A massless particle in a sum of two powers: local-energy bounds for a nonlocal operator

In the continuum in three dimensions (ħ = c = 1), H = |p| + V(r), where |p| = √(−∇²) and V = r³ + 15√r. Bound the lowest level E for ℓ = 0, ℓ = 1 and ℓ = 3. Gaps are relative to the kinetic energy.

Bounds are rounded outwards (lower ones down, upper ones up). Gaps come from the printed numbers.

Dividing out r^ℓ turns each sector into the radial problem in D = 3 + 2ℓ dimensions. The kernel of |p| is negative off the diagonal, so Barta's inequality survives: E ≥ inf L, with L = V + (|p|ψ)/ψ, for any positive ψ. Take ψ = z^h Q(z), with z = a²/(a² + r²), h = (D + 1)/2 and a polynomial Q. Since z^h is the Poisson kernel, |p| acts on it by a derivative in a, and further derivatives give |p|z^(h+j) = z^h Tⱼ(z)/a, with T₀ = 2hz − 1 and Tⱼ₊₁ = Tⱼ + [Tⱼ/2 − (1 − z)(hTⱼ + zTⱼ′)]/(h + j). For each number of terms, a is chosen anew and linear programs choose Q, which is rounded to integers, and interval arithmetic proves each infimum. The tables show L at a few radii, the Ritz upper bound from the same functions, and the gap between the two bounds.

For ℓ = 0, D = 3, and the recursion starts with T₀ = −1 + 4z, T₁ = −1/4 − 2z + 6z², T₂ = −1/8 − z/2 − 3z² + 8z³ and T₃ = −5/64 − z/4 − 3z²/4 − 4z³ + 10z⁴.
- a = 0.3 and Q = 1 give L = V + (−10 + 40z)/3 ≥ 10, tightest at r = 0. This ψ has ⟨|p|⟩ = 5 and ⟨V⟩ ≈ 7.3077.
- a = 0.3 and Q = 3 + z give L = V + (−65 + 200z + 120z²)/(6Q) ≥ 10.5, tightest at r ≈ 0 and 0.48.
- a = 0.25 and Q = 24 − 37z + 20z² give L = V + (−69 + 640z − 1128z² + 640z³)/Q ≥ 11.82, tightest at r ≈ 0.49.
- a = 0.25 and Q = 59 − 79z − 99z² + 410z³ − 440z⁴ + 164z⁵ give L ≥ 12.02, tightest at r ≈ 0.12 and 0.23.
- With four terms the search removed under 15% of the error, so no bound is listed.
terms | L(0.05) | L(0.15) | L(0.3) | L(0.6) | L(1.5) | lower | upper | gap | lower bound's time
1 | 12.99 | 13.15 | 11.58 | 11.17 | 18.93 | 10 | 12.308 | 56% | 5 ms
2 | 13.56 | 13.35 | 11.34 | 10.78 | 18.61 | 10.5 | 12.197 | 41% | 0.1 s
3 | 13.83 | 11.88 | 12.17 | 12.00 | 19.46 | 11.82 | 12.188 | 8.9% | 0.2 s
6 | 13.30 | 12.08 | 12.07 | 12.21 | 19.54 | 12.02 | 12.162 | 3.4% | 0.3 s
With up to eight terms Ritz reaches 12.153, which leaves a gap of 3.2% of the kinetic energy, itself about 4.14.

For ℓ = 1, D = 5, and the recursion starts with T₀ = −1 + 6z, T₁ = −1/6 − 2z + 8z², T₂ = −1/16 − 3z/8 − 3z² + 10z³ and T₃ = −1/32 − 3z/20 − 3z²/5 − 4z³ + 12z⁴.
- a = 0.3 and Q = 1 give L = V + (−10 + 60z)/3 ≥ 12.5, tightest at r ≈ 0.60. This ψ has ⟨|p|⟩ = 25/3 and ⟨V⟩ ≈ 7.6616.
- a = 0.4 and Q = 1 + z give L = V + (−35 + 120z + 240z²)/(12Q) ≥ 13.4, tightest at r ≈ 0 and 0.62.
- a = 0.4 and Q = 7 − 12z + 8z² give L = V + (−55 + 630z − 1200z² + 800z³)/(4Q) ≥ 14.53, tightest at r ≈ 0.36.
- a = 0.4 and Q = 23 − 11z − 31z² + 31z³ give L = V + (−9695 + 80148z − 6528z² − 208320z³ + 178560z⁴)/(192Q) ≥ 14.75, tightest at r ≈ 0.29 and 0.58.
- a = 0.4 and Q = 18 + 397z − 1641z² + 2807z³ − 2295z⁴ + 741z⁵ give L ≥ 14.898, tightest at r ≈ 0, 0.37 and 0.65.
terms | L(0.08) | L(0.25) | L(0.5) | L(1) | L(2.5) | lower | upper | gap | lower bound's time
1 | 19.58 | 15.99 | 12.69 | 14.32 | 36.29 | 12.5 | 15.995 | 67% | 5 ms
2 | 17.09 | 16.02 | 13.63 | 14.98 | 36.75 | 13.4 | 14.995 | 31% | 0.1 s
3 | 17.58 | 14.99 | 14.67 | 16.51 | 37.85 | 14.53 | 14.995 | 9.0% | 0.2 s
4 | 17.48 | 14.82 | 14.79 | 16.19 | 37.58 | 14.75 | 14.974 | 4.3% | 0.3 s
6 | 16.643 | 14.943 | 14.928 | 15.643 | 35.54 | 14.898 | 14.9570 | 1.1% | 0.4 s
With up to eight terms Ritz reaches 14.9567, which leaves a gap of 1.1% of the kinetic energy, itself about 5.19.

For ℓ = 3, D = 9, and the recursion starts with T₀ = −1 + 10z, T₁ = −1/10 − 2z + 12z², T₂ = −1/40 − z/4 − 3z² + 14z³ and T₃ = −1/112 − z/14 − 3z²/7 − 4z³ + 16z⁴.
- a = 0.5 and Q = 1 give L = V + (−2 + 20z) ≥ 17.5, tightest at r ≈ 0.79. This ψ has ⟨|p|⟩ = 9 and ⟨V⟩ ≈ 10.3222.
- a = 0.5 and Q = 26 − 59z + 39z² give L = V + (−843 + 14730z − 33000z² + 21840z³)/(20Q) ≥ 18.61, tightest at r ≈ 0.40 and 0.76.
- a = 0.6 and Q = 3 + 15z − 40z² + 26z³ give L = V + (−1045 + 2280z + 80880z² − 185920z³ + 116480z⁴)/(168Q) ≥ 18.68, tightest at r ≈ 0.43 and 0.77.
- a = 0.5 and Q = 47 + 125z − 1122z² + 2440z³ − 2284z⁴ + 807z⁵ give L ≥ 18.726, tightest at r ≈ 0.47 and 0.77.
- With two terms the search removed under 15% of the error, so no bound is listed.
terms | L(0.12) | L(0.4) | L(0.8) | L(1.5) | L(4) | lower | upper | gap | lower bound's time
1 | 22.11 | 19.75 | 17.55 | 21.75 | 92.31 | 17.5 | 19.323 | 27% | 5 ms
3 | 25.31 | 18.62 | 18.63 | 22.53 | 92.76 | 18.61 | 18.824 | 3.2% | 0.3 s
4 | 22.30 | 18.70 | 18.69 | 22.24 | 92.28 | 18.68 | 18.804 | 1.8% | 0.3 s
6 | 26.347 | 18.767 | 18.730 | 22.269 | 92.39 | 18.726 | 18.7994 | 1.1% | 0.5 s
With up to eight terms Ritz reaches 18.7979, which leaves a gap of 1.1% of the kinetic energy, itself about 6.77.

The step from ℓ = 0 to ℓ = 1 is between 2.74 and 2.94.